Proving Temple's hypothesis for ¹Σ⁺, ³Σ⁺ and ³Π in BeH₃⁵⁺ (line, R = 1.25 bohr)

Two electrons move in the continuum around fixed nuclei: H(1), Be, H(2) and H(3) lie on a line in that order, with spacing R, where R = 1.25. In atomic units Ĥ = h₁ + h₂ + 1/r₁₂, with h = −∇²/2 − 1/r_H(1) − 4/r_Be − 1/r_H(2) − 1/r_H(3). Energies omit the nuclear repulsion, 1/1.25 + 2·4/1.25 + 1/2.5 + 4/2.5 + 1/3.75 ≈ 9.467. The point group is C∞v, of whose rotations about the z axis only multiples of 45° are used to sort the states. In each of the sectors ¹Σ⁺ (totally symmetric), ³Σ⁺ and ³Π (transforming like x), the levels are E₀ ≤ E₁ ≤ …, with each multiplet counted once. How much repulsion must a bound on E₁ keep for Temple's inequality to bound E₀?

Bounds are rounded outwards (lower ones and ρ down, upper ones up). Gaps and widths come from the printed numbers, and the gaps are rounded up.

For a normalized ψ of K symmetrized correlated Gaussians, λ = ⟨Ĥ⟩ is an upper bound and r = (Ĥ − λ)ψ is the residual. If λ < ρ ≤ E₁, then (Ĥ − E₀)(Ĥ − ρ) ≥ 0, which gives Temple's E₀ ≥ λ − ‖r‖²/(ρ − λ). Even with half its kinetic energy, h is certified to stay above −19.8. So with T the electrons' kinetic energy and any s > 0, Ĥ + c ≥ (T + s)/2 for c = 39.6 + s/2. Dividing the product by Ĥ + c discounts the residual's short wavelengths, and gives the weighted bound E₀ ≥ λ − μ(ρ + c)/(ρ − λ) for a certified μ ≥ 2⟨r|(T + s)⁻¹|r⟩. Both norms are rounded up far enough to cover the rounding of λ.

The states of h below −1.17 are counted by the eigenvalues above 1 of its Birman–Schwinger kernel. Expanding that in 2024 Sturmians, with a bound on the rest, shows that eigenvalue number 31 is at most 0.983, so there are only 30: 10×σ + 6×π + 3×δ + φ. Gaussian orbitals |i⟩ approximate those, and 6×σ + 3×π + δ more, marked °, allow for correlation. Bounds on their residuals prove h ≥ Σ eᵢ|i⟩⟨i| − 1.17(1 − P), where P projects on all 44. These are the main ones used below, with their radius about the centre of charge, their mean inverse distance from each kind of centre (which shows where they sit) and their e:

orbital | √⟨r²⟩ | ⟨1/r_H(1)⟩ | ⟨1/r_Be⟩ | ⟨1/r_H(2)⟩ | ⟨1/r_H(3)⟩ | e
1σ | 0.559 | 0.80 | 4.00 | 0.80 | 0.40 | −10.008
2σ | 1.17 | 0.66 | 1.01 | 1.41 | 0.62 | −4.433
3σ | 1.57 | 1.23 | 1.10 | 0.62 | 0.38 | −3.927
1π | 1.24 | 0.65 | 1.10 | 0.69 | 0.39 | −3.696
4σ | 1.9 | 0.43 | 0.71 | 0.81 | 1.05 | −2.885
5σ | 2.1 | 0.69 | 0.62 | 0.72 | 0.53 | −2.445
2π | 2.0 | 0.52 | 0.61 | 0.66 | 0.50 | −2.377
3π | 2.6 | 0.47 | 0.58 | 0.43 | 0.32 | −1.986
6σ | 2.8 | 0.63 | 0.61 | 0.38 | 0.28 | −1.981
8σ | 3.2 | 0.36 | 0.48 | 0.55 | 0.50 | −1.592
4π | 2.8 | 0.42 | 0.42 | 0.44 | 0.46 | −1.577
5π | 3.6 | 0.33 | 0.38 | 0.40 | 0.33 | −1.394
10σ | 4.5 | 0.40 | 0.38 | 0.28 | 0.25 | −1.210
7π° | 2.3 | 0.74 | 0.84 | 0.56 | 0.36 | −0.595
8π° | 2.1 | 0.53 | 0.97 | 0.87 | 0.42 | −0.325
15σ° | 2.1 | 0.73 | 1.80 | 0.81 | 0.55 | 0.011
16σ° | 1.1 | 1.02 | 3.73 | 1.23 | 0.55 | 3.153

Without repulsion a configuration has its bare energy, the sum of its e. A state with an electron outside P is only known to lie above −10.008 − 1.17 = −11.178, a ceiling on every bound from these orbitals. Bazley's projection restores part of the repulsion: by Cauchy–Schwarz, 1/r₁₂ is at least the operator that is (Q r₁₂ Q)⁻¹ on a set Q of configurations and 0 elsewhere, so that replacement lowers every level. A bound is set either by an eigenvalue of the matrix inside Q or by something left outside. Q starts from the lowest two configurations. Each later step adds the lowest one outside if that holds the bound down, and otherwise the one that gains most at that step. The first few give a certificate: with their bare energies D on a diagonal and a rounded matrix M ≥ Q r₁₂ Q, completing squares in D + M⁻¹ − x leaves as many negative ones as there are eigenvalues below x. That is done with the exact M⁻¹ and shown rounded, without terms under 0.0005, and rounding M and x can leave it a little below the table's row for the same configurations. The conclusions use each table's last row, and not these short certificates. Each table also shows how far below λ the two bounds on E₀ fall with that ρ, rounded up.

¹Σ⁺ has 16·17/2 (σ⊗σ) + 9·10/2 (π⊗π) + 4·5/2 (δ⊗δ) + 1·2/2 (φ⊗φ) = 192 configurations. With K = 128 (8.9 s), λ = −17.6624803, ‖r‖² = 1.41, s = 10, c = 44.6 and μ = 5.45×10⁻⁶.

added to Q | its bare energy | ρ set by | ρ | ρ − λ | Temple gap | weighted gap
nothing |  | 1σ 2σ | −14.441 | 3.2214803 | 0.438 | 0.0000511
(1σ)² | −10.008 − 10.008 = −20.016 | 1σ 2σ | −14.441 | 3.2214803 | 0.438 | 0.0000511
1σ 2σ | −10.008 − 4.433 = −14.441 | 1σ 3σ | −13.935 | 3.7274803 | 0.379 | 0.0000449
1σ 3σ | −10.008 − 3.927 = −13.935 | Q's matrix | −13.635 | 4.0274803 | 0.351 | 0.0000420
1σ 4σ | −10.008 − 2.885 = −12.893 | Q's matrix | −13.614 | 4.0484803 | 0.349 | 0.0000418
1σ 5σ | −10.008 − 2.445 = −12.453 | Q's matrix | −13.601 | 4.0614803 | 0.348 | 0.0000416
1σ 8σ | −10.008 − 1.592 = −11.600 | Q's matrix | −13.595 | 4.0674803 | 0.347 | 0.0000416
all 192 |  | Q's matrix | −13.524 | 4.1384803 | 0.341 | 0.0000410

Dropping the repulsion already gives ρ > λ. For the first three, with x = −13.636:

rows of M | rows of M⁻¹, to four decimals | diagonal of D + M⁻¹ − x
0.548  −0.057  −0.153 | 1.8900  0.0675  0.2082 | −4.4900
−0.057  1.245  0.114 | 0.0675  0.8119  −0.0608 | 0.0069
−0.153  0.114  1.352 | 0.2082  −0.0608  0.7683 | 0.4693

The quadratic form is about −4.490(v₁ − 0.015v₂ − 0.046v₃)² + 0.479(v₃ − 0.120v₂)² + 0.0009v₂². Outside Q nothing is below 1σ 4σ at −12.893, so E₁ ≥ −13.636, against the table's −13.635.

³Σ⁺ has 16·15/2 (σ⊗σ) + 9·8/2 (π⊗π) + 4·3/2 (δ⊗δ) = 162 configurations. With K = 256 (26 s), λ = −13.586595, ‖r‖² = 1.03, s = 10, c = 44.6 and μ = 1.27×10⁻⁵.

added to Q | its bare energy | ρ set by | ρ | ρ − λ | Temple gap | weighted gap
nothing |  | 1σ 3σ | −13.935 | −0.348405 | no bound | no bound
1σ 2σ | −10.008 − 4.433 = −14.441 | Q's matrix | −13.679 | −0.092405 | no bound | no bound
1σ 3σ | −10.008 − 3.927 = −13.935 | Q's matrix | −13.204 | 0.382595 | 2.70 | 0.001043
1σ 6σ | −10.008 − 1.981 = −11.989 | Q's matrix | −13.183 | 0.403595 | 2.56 | 0.000989
1σ 15σ° | −10.008 + 0.011 = −9.997 | Q's matrix | −13.176 | 0.410595 | 2.51 | 0.000972
1σ 10σ | −10.008 − 1.210 = −11.218 | Q's matrix | −13.165 | 0.421595 | 2.45 | 0.000947
1σ 16σ° | −10.008 + 3.153 = −6.855 | Q's matrix | −13.159 | 0.427595 | 2.41 | 0.000934
all 162 |  | Q's matrix | −13.129 | 0.457595 | 2.26 | 0.000874

In this order it takes two configurations to lift ρ above λ. For the first three, with x = −13.183:

rows of M | rows of M⁻¹, to four decimals | diagonal of D + M⁻¹ − x
1.313  −0.094  −0.077 | 0.7678  0.0602  0.0320 | −0.4902
−0.094  1.386  −0.352 | 0.0602  0.7529  0.1076 | 0.0009
−0.077  −0.352  2.507 | 0.0320  0.1076  0.4150 | 1.6090

The quadratic form is about 1.609(v₃ + 0.020v₁ + 0.067v₂)² − 0.491(v₁ − 0.118v₂)² + 0.0006v₂². Outside Q nothing is below 1σ 4σ at −12.893, so E₁ ≥ −13.183.

³Π has 16·9 (σ⊗π) + 9·4 (π⊗δ) + 4·1 (δ⊗φ) = 184 configurations. With K = 256 (51 s), λ = −12.774951, ‖r‖² = 1.35, s = 10, c = 44.6 and μ = 2.07×10⁻⁵. This ψ also reaches ³Φ, which Bazley's bound puts above −11.178.

added to Q | its bare energy | ρ set by | ρ | ρ − λ | Temple gap | weighted gap
nothing |  | 1σ 2π | −12.385 | 0.389951 | 3.47 | 0.001711
1σ 1π | −10.008 − 3.696 = −13.704 | 1σ 2π | −12.385 | 0.389951 | 3.47 | 0.001711
1σ 2π | −10.008 − 2.377 = −12.385 | 1σ 3π | −11.994 | 0.780951 | 1.73 | 0.000865
1σ 3π | −10.008 − 1.986 = −11.994 | Q's matrix | −11.869 | 0.905951 | 1.50 | 0.000748
1σ 5π | −10.008 − 1.394 = −11.402 | Q's matrix | −11.856 | 0.918951 | 1.47 | 0.000738
1σ 8π° | −10.008 − 0.325 = −10.333 | Q's matrix | −11.848 | 0.926951 | 1.46 | 0.000732
1σ 7π° | −10.008 − 0.595 = −10.603 | Q's matrix | −11.843 | 0.931951 | 1.45 | 0.000728
all 184 |  | Q's matrix | −11.828 | 0.946951 | 1.43 | 0.000717

Dropping the repulsion already gives ρ > λ. For the first three, with x = −11.869:

rows of M | rows of M⁻¹, to four decimals | diagonal of D + M⁻¹ − x
1.221  −0.114  −0.343 | 0.8565  0.0412  0.1200 | −0.9785
−0.114  1.954  0.143 | 0.0412  0.5160  −0.0249 | 0.0000
−0.343  0.143  2.400 | 0.1200  −0.0249  0.4353 | 0.3103

The quadratic form is about −0.978(v₁ − 0.042v₂ − 0.123v₃)² + 0.325(v₃ − 0.061v₂)² + 0.0005v₂². Outside Q nothing is below 1σ 4π at −11.585, so E₁ ≥ −11.869.

Below, E₀ is enclosed by λ and the smallest gap. Separate Ritz calculations bound E₁ from above. The width of E₀'s enclosure is given relative to the ionization energy (the ion's ground energy, from a separate trial function, less this level's upper bound: −10.002 + 17.662 = 7.660 for ¹Σ⁺, −10.002 + 13.586 = 3.584 for ³Σ⁺, −10.002 + 12.774 = 2.772 for ³Π).

sector | leading configurations of E₀ → E₁ (uncertified) | E₀ | width | E₁ | E₁ − E₀
¹Σ⁺ | (1σ)² (98%) → 1σ 2σ (94%) | [−17.6625213, −17.6624803] | 0.00054% | [−13.524, −13.489] | [4.138, 4.174]
³Σ⁺ | 1σ 2σ (96%) → 1σ 3σ (96%) | [−13.587469, −13.586595] | 0.024% | [−13.129, −13.110] | [0.457, 0.478]
³Π | 1σ 1π (97%) → 1σ 2π (95%) | [−12.775668, −12.774951] | 0.026% | [−11.828, −11.812] | [0.946, 0.964]

The second Ritz value of ψ's Gaussians, −13.423 in ¹Σ⁺ and −11.805 in ³Π, is above E₁ and would be a false ρ. The lowest triplet is ³Σ⁺, as the same methods give ³Π ≥ −12.775668, ³Δ ≥ −11.575 and at least −11.178 in every other sector.